Weighted Anderson clusters for the spin-(3/2, ½) Heisenberg comb

Each cell n ∈ ℤ has spins aₙ and bₙ of lengths 3/2 and ½ (ħ = 1), and

H = Σₙ [aₙ·aₙ₊₁ + aₙ·bₙ].

Bound the ground-state energy per cell, e, by sharing each coupling among its copies in a finite cluster, equally and then optimally.

Gaps and percentage ranges come from the printed, rounded bounds, and the ranges are rounded outwards (lower ends down, upper ends up).

If the translates of K add up to H, then e is at least K's lowest level. All bounds are verified and rounded outwards. On the consecutive sites a₁, b₁, a₂, equal shares give

K = a₁·a₂ + a₁·b₁.

For total spin ½, with a₁ + b₁ of length 1 or 2, the matrix is [[−35/8, −√15/8], [−√15/8, −21/8]]. The sectors of K begin at −4.5 for total spin ½ (2 multiplets), −3 for 3/2 (2), −0.5 for 5/2 (2) and 3 for 7/2 (1). So e ≥ −4.5.

On the consecutive sites a₁, b₁, a₂, b₂, a₃ (written a₁…a₃), equal shares give

K = (1/2) (a₁·a₂ + a₂·a₃ + a₁·b₁ + a₂·b₂).

The lowest sectors of K begin at −3.202 for total spin ½ (8 multiplets), −3.9335 for 3/2 (13), −3.124 for 5/2 (12) and −1.599 for 7/2 (8). So e ≥ −3.934.

The lowest multiplet has ⟨a₁·a₂⟩ = −2.78 and ⟨a₂·a₃⟩ = −2.93; ⟨a₁·b₁⟩ = −1.19 and ⟨a₂·b₂⟩ = −0.98. To first order, moving part of a positive coupling to a copy with a higher mean raises the level. Optimizing and rounding gives

K = 0.5 a₁·a₂ + 0.5 a₂·a₃ + 0.25 a₁·b₁ + 0.75 a₂·b₂.

The lowest sectors of K begin at −3.125 for total spin ½, −3.8993 for 3/2, −3.477 for 5/2 and −1.881 for 7/2. So e ≥ −3.900. This cluster's −3.896 in the table below uses the shares before rounding.

Matrix-product states of bond dimension χ give e ≤ −3.554 (χ = 2), −3.662 (χ = 4), −3.696 (χ = 8), −3.703 (χ = 16) and −3.706 (χ = 32 to 48). For 8 of the 13 clusters tried, picked by their results, the table has the lower bound with equal shares, that level's total spin, and the bound with optimized shares. A gap is the distance to −3.706 as a fraction of |e| ≈ 3.706.

cluster | spins | states | equal shares | total spin | gap | optimized | gap | time
a₁b₁a₂ | 3 | 32 | −4.5 | ½ | 21% | −4.5 | 21% | 0.01 s
a₁…b₂ | 4 | 64 | −4.5 | 0 | 21% | −4.5 | 21% | 0.01 s
a₁…a₃ | 5 | 256 | −3.934 | 3/2 | 6.2% | −3.896 | 5.1% | 0.04 s
a₁…b₃ | 6 | 512 | −3.951 | 1 | 6.6% | −3.892 | 5.0% | 0.05 s
a₁…a₄ | 7 | 2048 | −3.931 | ½ | 6.1% | −3.863 | 4.2% | 0.1 s
a₁…b₄ | 8 | 4096 | −3.944 | 0 | 6.4% | −3.863 | 4.2% | 0.2 s
b₁…b₅ | 9 | 8192 | −3.944 | ½ | 6.4% | −3.863 | 4.2% | 0.6 s
a₁…a₅ | 9 | 16384 | −3.837 | 3/2 | 3.5% | −3.783 | 2.1% | 1 s

So −3.783 ≤ e ≤ −3.706. The lower bound comes from the row a₁…a₅, whose shares are listed below. The cluster b₁…b₅, which cuts a₁·a₂, a₁·b₁ on the left and a₅·a₆ on the right, leaves an optimized gap of 0.157, which is 2.0 times the 0.077 of a₁…a₅, which cuts a₀·a₁ on the left and a₅·a₆, a₅·b₅ on the right. On a₁…a₄ optimizing gains 0.068. With the rest kept equal, reweighting aₙ·aₙ₊₁ alone recovers 60% of the unrounded gain; aₙ·bₙ alone, 27% (separate gains need not add up).

On a₁…a₅, the rounded shares below, listed from left to right, prove e ≥ −3.783. At the optimum, some state of the lowest level gives all copies of a term one mean. The means are uncertified.

term | copies' means at equal shares | new shares | common mean at the optimum | trial state
aₙ·aₙ₊₁ | −2.89, −2.58, −2.55, −3.02 | 0.17, 0.34, 0.34, 0.15 | −2.701 | −2.620
aₙ·bₙ | −1.20, −1.03, −1.10, −1.01 | 0.04, 0.29, 0.39, 0.28 | −1.082 | −1.087

The classical energy is −3, so fluctuations deepen it by 23.5 to 26.1%. Linear spin-wave theory gives −3.6616, above [−3.783, −3.706].

With coupling J on aₙ·bₙ, the cluster a₁…a₃ has these rounded best shares. The upper bounds use χ ≤ 16.

J | equal-share bound | shares of aₙ·aₙ₊₁ | aₙ·bₙ | e ≥ | e ≤
0.25 | −3.195 | 0.5, 0.5 | 0, 0.25 | −3.156 | −2.980
0.5 | −3.421 | 0.5, 0.5 | 0, 0.5 | −3.375 | −3.194
1.5 | −4.493 | 0.5, 0.5 | 0.25, 1.25 | −4.465 | −4.266
2 | −5.077 | 0.5, 0.5 | 0.5, 1.5 | −5.054 | −4.853